Casimir inequalities for the spin-3/2 Heisenberg cross-coupled ladder

Each cell n ∈ ℤ has spins aₙ and bₙ of length 3/2 (ħ = 1), and

H = Σₙ [4 (aₙ·aₙ₊₁ + bₙ·bₙ₊₁) + 3 aₙ·bₙ + 6 (aₙ·bₙ₊₁ + bₙ·aₙ₊₁)].

Bound the ground-state energy per cell, e, in exact rationals by adding angular momenta.

Bounds and percentage ranges are rounded outwards (lower ends down, upper ends up), but a fraction's decimal after ≈ is rounded to the nearest. The gap and percentages come from the printed bounds.

Averaged over n, let x = ⟨aₙ·aₙ₊₁ + bₙ·bₙ₊₁⟩/2, y = ⟨aₙ·bₙ⟩ and z = ⟨aₙ·bₙ₊₁ + bₙ·aₙ₊₁⟩/2, so that e = 8x + 3y + 12z. A block here is two groups of spins, with one coupling inside each and one between them. The pairs in a group of total length A add up to [A(A + 1) − Σs(s + 1)]/2, and groups of lengths A ≥ B have a scalar product in [−B(A + 1), AB]. A block's lowest level, averaged over its images under the lattice's symmetries, is a linear inequality on the means, and a linear program combines these.

Single bonds give x ≥ −15/4, y ≥ −15/4 and z ≥ −15/4, so e ≥ −30 − 45/4 − 45 = −345/4 = −86.25.

Blocks of three spins:
- a₂·(a₁ + a₃) ≥ −3/2×(3 + 1), so x ≥ −3 (the last optimum had −15/4).
- With a₁ + b₁ of length 0, 1, 2 or 3, 2 a₂·(a₁ + b₁) + a₁·b₁ is at least 0 − 15/4 = −15/4, −5 − 11/4 = −31/4, −9 − 3/4 = −39/4 or −12 + 9/4 = −39/4, so 2x + y + 2z ≥ −39/4 (was −75/4).
- b₂·(a₁ + a₃) ≥ −3/2×(3 + 1), so z ≥ −3 (was −15/4).
Then e = 2x + 3(2x + y + 2z) + 6z ≥ −6 − 117/4 − 18 = −213/4 = −53.25. An optimal point is x = −3, y = 9/4, z = −3.

Blocks of four spins:
- (a₁ + b₁ + a₂ + b₂)² ≥ 0 puts its six pairs' sum at or above (0 − 4×15/4)/2, so x + y + z ≥ −15/4.
- a₂·(a₁ + b₁ + a₃) ≥ −3/2×(9/2 + 1), so 2x + z ≥ −33/4 (was −9).
- b₂·(a₁ + b₁ + a₃) ≥ −3/2×(9/2 + 1), so x + 2z ≥ −33/4 (was −9).
Then e = 3(x + y + z) + (1/3)(2x + z) + (13/3)(x + 2z) ≥ −45/4 − 11/4 − 143/4 = −199/4 = −49.75. An optimal point is x = −11/4, y = 7/4, z = −11/4.

Blocks of five spins:
- With a₂ + b₂ of length 0, 1, 2 or 3, 6 (a₂ + b₂)·(a₁ + b₁ + a₃) + 11 a₂·b₂ is at least 0 − 165/4 = −165/4, −33 − 121/4 = −253/4, −66 − 33/4 = −297/4 or −99 + 99/4 = −297/4, so 18x + 11y + 18z ≥ −297/4 (was −319/4).
Then e = (3/11)(18x + 11y + 18z) + (34/11)(x + 2z) + (10/11)z ≥ −81/4 − 51/2 − 30/11 = −2133/44 ≈ −48.4773. An optimal point is x = −9/4, y = 81/44, z = −3.

Blocks of six spins:
- With a₂ + b₂ of length 0, 1, 2 or 3, 3 (a₂ + b₂)·(a₁ + b₁ + a₃ + b₃) + 7 a₂·b₂ is at least 0 − 105/4 = −105/4, −21 − 77/4 = −161/4, −42 − 21/4 = −189/4 or −63 + 63/4 = −189/4, so 12x + 7y + 12z ≥ −189/4 (was −2205/44).
Then e = (3/7)(12x + 7y + 12z) + (20/7)(x + 2z) + (8/7)z ≥ −81/4 − 165/7 − 24/7 = −189/4 = −47.25. An optimal point is x = −9/4, y = 9/4, z = −3.

All two-group blocks of up to six among seven consecutive spins (ordered a₁, b₁, a₂, …), with 7 unknowns, stay at −189/4.

From above, take products of blocks in which two groups at full length are coupled to their least total spin. The projection theorem gives the moments, and a bond between blocks has their product. Periods of 1, 2, 3 and 4 cells were searched.
- Single spins, repeated every two cells: point a₁, b₁ up and a₂, b₂ down. Then x = −9/4, y = 9/4 and z = −9/4, so e ≤ −153/4 = −38.25.
- Pairs: nothing lower was found.
- Up to four spins, repeated every four cells: couple a₁ + b₁ + a₃ (spin 9/2) with b₂ to total spin 3, pointing up, so that, for example, ⟨a₁·b₂⟩ = −11/4, ⟨aᶻ₁⟩ = 11/8 and ⟨bᶻ₂⟩ = −9/8; likewise a₂ + a₄ + b₄ with b₃, pointing down. Then x = (−5×121/64 − 2×11/4 − 81/64)/8 = −519/256, y = (2×9/4 + 2×99/64)/4 = 243/128 and z = (−4×121/64 − 4×11/4)/8 = −297/128, so e ≤ −4911/128 ≈ −38.3672.

Numerically, locally translation-invariant density matrices on 6 spins certify e ≥ −46.009 (1 s for the best cluster tried), and a matrix-product state of bond dimension 32 certifies e ≤ −44.103 (1 s). The gap between the rational bounds −189/4 and −4911/128 is 8.88, about 20% of |e| ≈ 44.103. By the numerical bounds, the rational lower bound's own error is 13 to 36% of that gap.

The matrix-product state has x = −2.38468, y = 2.21216 and z = −2.63857 (uncertified). Its excess over −189/4, which includes its own error, is the sum of each inequality's slack times its multiplier:

inequality | slack | multiplier | product
12x + 7y + 12z ≥ −189/4 | 2.45612 | 3/7 | 1.0526
x + 2z ≥ −33/4 | 0.58818 | 20/7 | 1.6805
z ≥ −3 | 0.36143 | 8/7 | 0.4131

These products, from the rounded means, add up to 3.1462.

With coupling J on the z bonds, e = 8x + 3y + 2Jz. Other blocks then matter too:
- a₂·(a₁ + b₂ + a₃) ≥ −3/2×(9/2 + 1), so 2x + y ≥ −33/4.
- a₂·(a₁ + b₁ + a₃ + b₃) ≥ −3/2×(6 + 1), so x + z ≥ −21/4.

J | optimal x, y, z | e ≥
0 to 3/2 | −3, −9/4, 3/2 | −123/4 + 3J
3/2 to 18/7 | −3, 9/20, −6/5 | −453/20 − (12/5)J
18/7 to 4 | −3, 9/4, −9/4 | −69/4 − (9/2)J
4 to 16 | −9/4, 9/4, −3 | −45/4 − 6J